Rabi model: which of two sectors lies lower

A doublet (σz = ±1, σ₊ = σ₋† = |↑⟩⟨↓|) couples to an untruncated oscillator a. In units of a's quantum,
H = a†a + σz + 0.2(a + a†)(σ₊ + σ₋).
E₁ is the lowest energy among the states that H connects to |0,↓⟩ (no quanta), and E₂ the same for |0,↑⟩. Enclose E₂ − E₁.

Bounds are rounded outwards (lower ones down, upper ones up), and pivots are rounded down. Gaps come from the printed numbers.

First sector. aσ₊ annihilates |0,↓⟩, and a†σ₊ and a†σ₋ alternately generate |0,↓⟩, |1,↑⟩, |2,↓⟩, |3,↑⟩, |4,↓⟩, …. In this chain d(n) = ⟨n|H|n⟩ and β(n) = ⟨n−1|H|n⟩², counting sites from 0.
|2j,↓⟩: d(2j) = 2j − 1, β(2j) = 0.04(2j).
|2j+1,↑⟩: d(2j+1) = (2j+1) + 1 = 2j + 2, β(2j+1) = 0.04(2j+1).
Thus d = −1, 2, 1, 4, 3, 6, 5, 8, … and β = 0, 0.04, 0.08, 0.12, 0.16, 0.2, 0.24, 0.28, ….

Second sector. aσ₋ annihilates |0,↑⟩, and a†σ₋ and a†σ₊ alternately generate |0,↑⟩, |1,↓⟩, |2,↑⟩, |3,↓⟩, |4,↑⟩, ….
|2j,↑⟩: d(2j) = 2j + 1, β(2j) = 0.04(2j).
|2j+1,↓⟩: d(2j+1) = (2j+1) − 1 = 2j, β(2j+1) = 0.04(2j+1).
Thus d = 1, 0, 3, 2, 5, 4, 7, 6, … and β = 0, 0.04, 0.08, 0.12, 0.16, 0.2, 0.24, 0.28, ….

In the first sector, ψ = (20, −1) has Σψ² = 401 and Σdψ² = −400 + 2 = −398, and the links subtract 2(20√0.04) ≥ 8, so ⟨H⟩ ≤ (−398 − 8)/401 ≤ −1.012. For any weight q > 0, a link can lower the energy by at most qψ(n)² + (β/q)ψ(n−1)², by a completed square. So H ≥ diag R, with R(n) = d(n) − q(n) − β(n+1)/q(n+1) and q(0) = 0. In the second sector, q(2j) = 0.64(2j) and q(2j+1) = 0.64(2j+1) give
R(2j) = 2j + 1 − 0.64(2j) − 0.0625 = 0.72j + 0.9375,
R(2j+1) = 2j − 0.64(2j+1) − 0.0625 = 0.72j − 0.7025.
Beyond site 3, R(n) ≥ R(5) = 0.7375 ≥ x = −0.065, so there the pivots of H − x, eliminated inwards by p(n) = d(n) − x − β(n+1)/p(n+1), are at least q(n). From q(4) = 2.56, rounding down:
p(3): 2.065 − 0.16/2.56 → 2.002
p(2): 3.065 − 0.12/2.002 → 3.005
p(1): 0.065 − 0.08/3.005 → 0.038
p(0): 1.065 − 0.04/0.038 → 0.012
All are positive, so E₂ ≥ −0.065 > −1.012 ≥ E₁.

Conversely, for E₂, ψ = (2, −10, 1) has Σψ² = 105 and Σdψ² = 4 + 3 = 7, and the links subtract 2(20√0.04 + 10√0.08) ≥ 13.65, so ⟨H⟩ ≤ (7 − 13.65)/105 ≤ −0.063. For E₁, q(2j) = 0.8(2j) and q(2j+1) = 0.8(2j+1) give
R(2j) = 2j − 1 − 0.8(2j) − 0.05 = 0.4j − 1.05,
R(2j+1) = 2j + 2 − 0.8(2j+1) − 0.05 = 0.4j + 1.15.
Beyond site 3, R(n) ≥ R(4) = −0.25 ≥ x = −1.015, and from q(4) = 3.2:
p(3): 5.015 − 0.16/3.2 → 4.965
p(2): 2.015 − 0.12/4.965 → 1.99
p(1): 3.015 − 0.08/1.99 → 2.974
p(0): 0.015 − 0.04/2.974 → 0.001
Hence 0.947 ≤ E₂ − E₁ ≤ −0.063 + 1.015 = 0.952.

With more digits, and the two gaps' sum relative to the splitting of about 0.949:
last site kept | E₁ | E₂ | both gaps/splitting | decided | time
1 | [−1.01350, −1.01327] | [−0.099, −0.038] | 0.065 | yes | 6 ms
2 | [−1.0134558, −1.0134511] | [−0.06424, −0.06371] | 5.6e-4 | yes | 10 ms
3 | [−1.013453348, −1.013453325] | [−0.064216, −0.064199] | 1.8e-5 | yes | 6 ms
So 0.949237 ≤ E₂ − E₁ ≤ 0.949255 from the last row, against 1 without the coupling. The last row's upper states have ⟨a†a⟩ ≈ 0.00469 and ⟨σz⟩ ≈ −0.991, against ⟨a†a⟩ ≈ 0.975 and ⟨σz⟩ ≈ −0.915 (uncertified).

With the couplings scaled by λ:
λ | E₂ − E₁
0.25 | [0.996, 0.997]
0.5 | [0.986, 0.987]
0.75 | [0.970, 0.971]
1 | [0.949, 0.950]
1.25 | [0.922, 0.923]
1.5 | [0.891, 0.892]
2 | [0.819, 0.820]